Anticommuting sets for the transverse-field Ising model on a tree of five sites

Each site has a spin ½ with Pauli matrices X, Y, Z, and a string is a product of these. Enclose the lowest eigenvalue E₀ of
  (a) H = Z₁Z₂ + Z₂Z₃ + Z₂Z₄ + Z₄Z₅ − X₁ − X₂ − X₃ − X₄ − X₅
  (b) H = −2Z₁Z₂ + Z₂Z₃ + Z₂Z₄ + Z₄Z₅ − 3X₁ − X₂ − X₃ − X₄ − 2X₅

Bounds are rounded outwards (lower ones down, upper ones up). Percentages come from the rounded numbers as printed.

(a) Giving each term its own lowest eigenvalue, E₀ ≥ −9. These terms anticommute:
  Z₁Z₂ with X₁, X₂
  Z₂Z₃ with X₂, X₃
  Z₂Z₄ with X₂, X₄
  Z₄Z₅ with X₄, X₅
A sum Σ aP of mutually anticommuting strings squares to Σ a², so it is at least −√(Σ a²). Splitting the terms into such groups,
  −X₂ + Z₁Z₂ ≥ −√(1 + 1) = −√2
  −X₃ + Z₂Z₃ ≥ −√(1 + 1) = −√2
  −X₄ + Z₂Z₄ ≥ −√(1 + 1) = −√2
  −X₅ + Z₄Z₅ ≥ −√(1 + 1) = −√2
  −X₁ ≥ −1
and E₀ ≥ −1 − 4√2 ≥ −6.6569.

Putting a = ⟨P⟩ gives Σ⟨P⟩² ≤ 1 on any such set. These inequalities can be added with weights, even where the sets overlap. The weighted sets
  4 × {Z₁Z₂, X₁}
  1 × {Z₁Z₂, X₂}
  1 × {Z₂Z₃, X₂}
  4 × {Z₂Z₃, X₃}
  2 × {Z₂Z₄, X₂}
  3 × {Z₂Z₄, X₄}
  1 × {Z₄Z₅, X₄}
  4 × {Z₄Z₅, X₅}
add up to 5⟨Z₁Z₂⟩² + 5⟨Z₂Z₃⟩² + 5⟨Z₂Z₄⟩² + 5⟨Z₄Z₅⟩² + 4⟨X₁⟩² + 4⟨X₂⟩² + 4⟨X₃⟩² + 4⟨X₄⟩² + 4⟨X₅⟩² ≤ 20. By Cauchy–Schwarz, with each squared coupling divided by its coefficient in that sum,
  ⟨H⟩² ≤ 20·(1/5 + 1/5 + 1/5 + 1/5 + 1/4 + 1/4 + 1/4 + 1/4 + 1/4) = 41,
so E₀ ≥ −√41 ≥ −6.4032.

For an upper bound, start from the state with X₁ = X₂ = X₃ = X₄ = X₅ = 1. With c = cos θ and s = sin θ, U = exp(iθG/2) has U†PU = cP + i·sPG if P anticommutes with G. Apply U in turn for
  G = Z₂Y₄, c₁ = 15/17, s₁ = −8/17
  G = Z₄Y₅, c₂ = 15/17, s₂ = −8/17
  G = Z₂Y₃, c₃ = 15/17, s₃ = −8/17
  G = Y₁Z₂, c₄ = 15/17, s₄ = −8/17
Only products of the fixed strings have nonzero means in the starting state, so ⟨Z₁Z₂⟩ = s₄ = −8/17, ⟨Z₂Z₃⟩ = s₃ = −8/17, ⟨Z₂Z₄⟩ = s₁ = −8/17, ⟨Z₄Z₅⟩ = s₂ = −8/17, ⟨X₁⟩ = c₄ = 15/17, ⟨X₂⟩ = c₁c₃c₄ = 3375/4913, ⟨X₃⟩ = c₃ = 15/17, ⟨X₄⟩ = c₁c₂ = 225/289, ⟨X₅⟩ = c₂ = 15/17. This gives ⟨H⟩ = −8/17 − 8/17 − 8/17 − 8/17 − 15/17 − 3375/4913 − 15/17 − 225/289 − 15/17 ≤ −5.9949.

Hence −6.4032 ≤ E₀ ≤ −5.9949, a gap of 6.8% of the trial energy's depth below the spectrum's mean (at 0). Numerically (uncertified) E₀ ≈ −6.0471, so the lower bound has 87% of the slack. In the numerical ground state the sets have Σ⟨P⟩² ≈ 0.98, 0.70, 0.70, 0.98, 0.75, 0.86, 0.79, 0.98. Equality in the bound would need, among other things, ⟨X₂⟩ ≈ 0.78, ⟨Z₄Z₅⟩ ≈ −0.62 and ⟨Z₁Z₂⟩ ≈ −0.62, where that state has 0.65, −0.51 and −0.53.

(b) Term by term, E₀ ≥ −13. Grouping the terms,
  −3X₁ − 2Z₁Z₂ ≥ −√(9 + 4) = −√13
  −X₃ + Z₂Z₃ ≥ −√(1 + 1) = −√2
  −X₄ + Z₂Z₄ ≥ −√(1 + 1) = −√2
  −2X₅ + Z₄Z₅ ≥ −√(4 + 1) = −√5
  −X₂ ≥ −1
and E₀ ≥ −1 − 2√2 − √5 − √13 ≥ −9.6701.

The weighted sets
  6 × {Z₁Z₂, X₁}
  1 × {Z₂Z₃, X₂}
  2 × {Z₂Z₃, X₃}
  1 × {Z₂Z₄, X₂}
  2 × {Z₂Z₄, X₄}
  4 × {Z₄Z₅, X₅}
add up to 6⟨Z₁Z₂⟩² + 3⟨Z₂Z₃⟩² + 3⟨Z₂Z₄⟩² + 4⟨Z₄Z₅⟩² + 6⟨X₁⟩² + 2⟨X₂⟩² + 2⟨X₃⟩² + 2⟨X₄⟩² + 4⟨X₅⟩² ≤ 16. By Cauchy–Schwarz,
  ⟨H⟩² ≤ 16·(4/6 + 1/3 + 1/3 + 1/4 + 9/6 + 1/2 + 1/2 + 1/2 + 4/4) = 268/3,
so E₀ ≥ −9.4517.

For an upper bound, start from the state with X₁ = X₂ = X₃ = X₄ = X₅ = 1. Apply U in turn for
  G = Z₁Y₂, c₁ = 15/17, s₁ = 8/17
  G = Z₂Y₄, c₂ = 15/17, s₂ = −8/17
  G = Z₂Y₃, c₃ = 15/17, s₃ = −8/17
  G = Z₄Y₅, c₄ = 24/25, s₄ = −7/25
Then ⟨Z₁Z₂⟩ = s₁ = 8/17, ⟨Z₂Z₃⟩ = s₃ = −8/17, ⟨Z₂Z₄⟩ = s₂ = −8/17, ⟨Z₄Z₅⟩ = s₄ = −7/25, ⟨X₁⟩ = c₁ = 15/17, ⟨X₂⟩ = c₁c₂c₃ = 3375/4913, ⟨X₃⟩ = c₃ = 15/17, ⟨X₄⟩ = c₂c₄ = 72/85, ⟨X₅⟩ = c₄ = 24/25. This gives ⟨H⟩ = −2·(8/17) − 8/17 − 8/17 − 7/25 − 3·(15/17) − 3375/4913 − 15/17 − 72/85 − 2·(24/25) ≤ −9.1457.

Hence −9.4517 ≤ E₀ ≤ −9.1457, a gap of 3.3% of the trial energy's depth below the spectrum's mean (at 0). Numerically E₀ ≈ −9.1753, so the lower bound has 90% of the slack. In the ground state the sets have Σ⟨P⟩² ≈ 1.00, 0.72, 0.99, 0.74, 0.92, 1.00. Equality in the bound would need, among other things, ⟨Z₁Z₂⟩ ≈ 0.56, ⟨X₂⟩ ≈ 0.85 and ⟨Z₄Z₅⟩ ≈ −0.42, where that state has 0.48, 0.67 and −0.34.